Lower bounds from spin-reflection positivity for a C₁₂H₁₀ non-Kekulé diradical with one square and one hexagon in the Pariser–Parr–Pople model

The molecule is C₁₂H₁₀, with the SMILES [CH2]C(=C)c1ccc2c(c1)C=C2[CH2]. Its 12 carbons, numbered in that order, have one π orbital each, and the 13 bonds are 1–2–3, 4–5–6–7–8–9, 10–11–12, 2–4, 4–9, 7–11 and 8–10. The Hamiltonian is H = −t Σ hᵢⱼ + U Σ nᵢ↑nᵢ↓ + Σ Vᵢⱼ(nᵢ − 1)(nⱼ − 1), where hᵢⱼ = Σσ (c†ᵢσ cⱼσ + h.c.) hops along a bond. Here t = 2.4 eV and U = 11.26 eV. The geometry is idealized as flat, with bonds of 1.4 Å, regular rings, radial bonds from the rings and 120° angles in the chains; 1–2–4–5 is trans. The last sum has each pair of atoms once. At r Å apart, Vᵢⱼ is Ohno's form U/√(1 + (Ur/14.4)²) rounded to 0.01 eV, which at the shortest distances gives 7.59 eV at 1.40 Å, 6.11 eV at 1.98 Å and 5.25 eV at 2.425 Å.

E(M) is the lowest energy of this finite lattice model with 12 π electrons and Sᶻ = M, that is, with total spin at least M. We certify these energies and the spin gap.

Bounds are rounded outwards (lower ones down, upper ones up), unless marked ≈. Differences and percentages come from the printed numbers, and errors marked < are rounded up.

Atoms 1, 3, 4, 6, 8 and 11 form one sublattice, against six in the other, and we start from half the difference, M = 0. Exchange particles and holes for the down spins, with a sign on one sublattice. A state becomes a 924×924 matrix W, indexed by the occupations a of six up electrons and b of six down holes. H acts as L(W) = TW + WT + D∘W, where T is the spinless hopping, ∘ multiplies entries, and D(a, b) = ½Σᵢⱼ Vᵢⱼ(aᵢ − bᵢ)(aⱼ − bⱼ) with Vᵢᵢ = 11.26 eV. Moving one electron from atom 1 to 2 costs D = 11.26 − 7.59 = 3.67 eV. The matrix V has no eigenvalue below 1.58 eV, so the cross term −a·Vb is minus a Gram matrix.

Replacing a Hermitian W by |W| can't raise that term and changes no other, so some lowest state has W₀ ⪰ 0 (Lieb). If W ≻ 0 and L(W) ⪰ eW, then E(0) tr(W₀W) = tr(W₀L(W)) ≥ e tr(W₀W). This matrix form of Barta's bound needs only 924×924 factorizations for 853,776 amplitudes. The Hückel levels are ±5.886, ±4.702, ±3.028, ±2.615, ±1.453 and 0 (twice) eV. W = 1 has L(W) = 2T, so the lowest six give e ≈ 2×(−17.684) = −35.368 eV. The best determinant found gives −24.13011 eV and a converged Lanczos vector −25.53715 eV. Errors below are measured from the latter, as shares of the correlation energy between the two, 1.40704 eV.

The matrix exp(−βT) is a projected spin-density-wave state, and multiplying its entries by exp(−gD), a Jastrow factor, keeps it positive (β and g are in 1/eV). With tr W² = 1 and δ = 10⁻⁷ added to the diagonal, the largest e and the Rayleigh quotient bracket E(0) (a dash is below −100):

β | g = 0 | g = 0.02 | g = 0.05 | g = 0.07 | g = 0.1
0.3 | [−40, −23.3] | [−28.4, −23.1] | [−27.4, −22.5] | [−27.7, −21.9] | [−28.3, −21.0]
0.5 | [–, −24.3] | [−74, −24.67] | [−29.1, −24.78] | [−26.6, −24.65] | [−27.3, −24.1]
0.7 | [–, −24.1] | [–, −24.70] | [−41, −25.15] | [−29.0, −25.23] | [−27.5, −25.05]
1.5 | [–, −23.4] | [–, −24.2] | [−71, −25.01] | [−54, −25.27] | [−43, −25.36]
3 | [–, −23.3] | [–, −24.1] | [–, −24.90] | [–, −25.18] | [–, −25.31]
10 | [–, −23.2] | [–, −24.0] | [–, −24.88] | [–, −25.17] | [–, −25.30]

The best lower bound here, at β = 0.5 and g = 0.07, errs by 76%, and the best upper bound, at β = 1.5 and g = 0.1, by 13%. The latter state's own lower bound is worse than that of W = 1. Lanczos vectors grown from W = 1 needn't be positive, so δ is tuned for their lower bounds.

steps | least eigenvalue of W | δ | E(0) ≥ | error | E(0) ≤ | error
4 | −0.03 | 0.1 | −30.49 | 352% | −20.627 | 349%
8 | −0.007 | 0.1 | −27.27 | 123% | −24.996 | 38%
12 | −0.004 | 0.1 | −28.97 | 244% | −25.474 | 4.5%
16 | −8×10⁻⁴ | 0.01 | −27.66 | 151% | −25.5319 | 0.37%
24 | −8×10⁻⁵ | 3×10⁻⁴ | −25.631 | 6.7% | −25.53709 | 0.0043%
32 | −6×10⁻⁶ | 10⁻⁴ | −25.565 | 2.0% | −25.53715 | <0.0008%

After 107 Lanczos steps, W's eigenvalues begin 0.655, 0.648, 0.145, 0.145 and 0.127. With δ = 10⁻⁷ it proves −25.53717 ≤ E(0) ≤ −25.53715 eV, in 14 s. Other sectors go the same way.

M | size of W | free electrons | E(M) ≥ | E(M) ≤ | E(M) − E(M − 1)
0 | 924 | −35.368 | −25.5372 | −25.5371 | –
1 | 792 | −35.368 | −25.4954 | −25.4953 | [0.0417, 0.0419]
2 | 495 | −32.462 | −23.2040 | −23.2039 | [2.2913, 2.2915]
3 | 220 | −27.232 | −19.3311 | −19.3310 | [3.8728, 3.8730]
4 | 66 | −21.176 | −15.0176 | −15.0175 | [4.3134, 4.3136]
5 | 12 | −11.772 | −8.1874 | −8.1873 | [6.8301, 6.8303]
6 | 1 | 0.000 | 0.0000 | 0.0000 | [8.1873, 8.1874]

So the ground state is a singlet, and the lowest state of higher spin is 0.0417 to 0.0419 eV above it, against 0.000 eV for free electrons.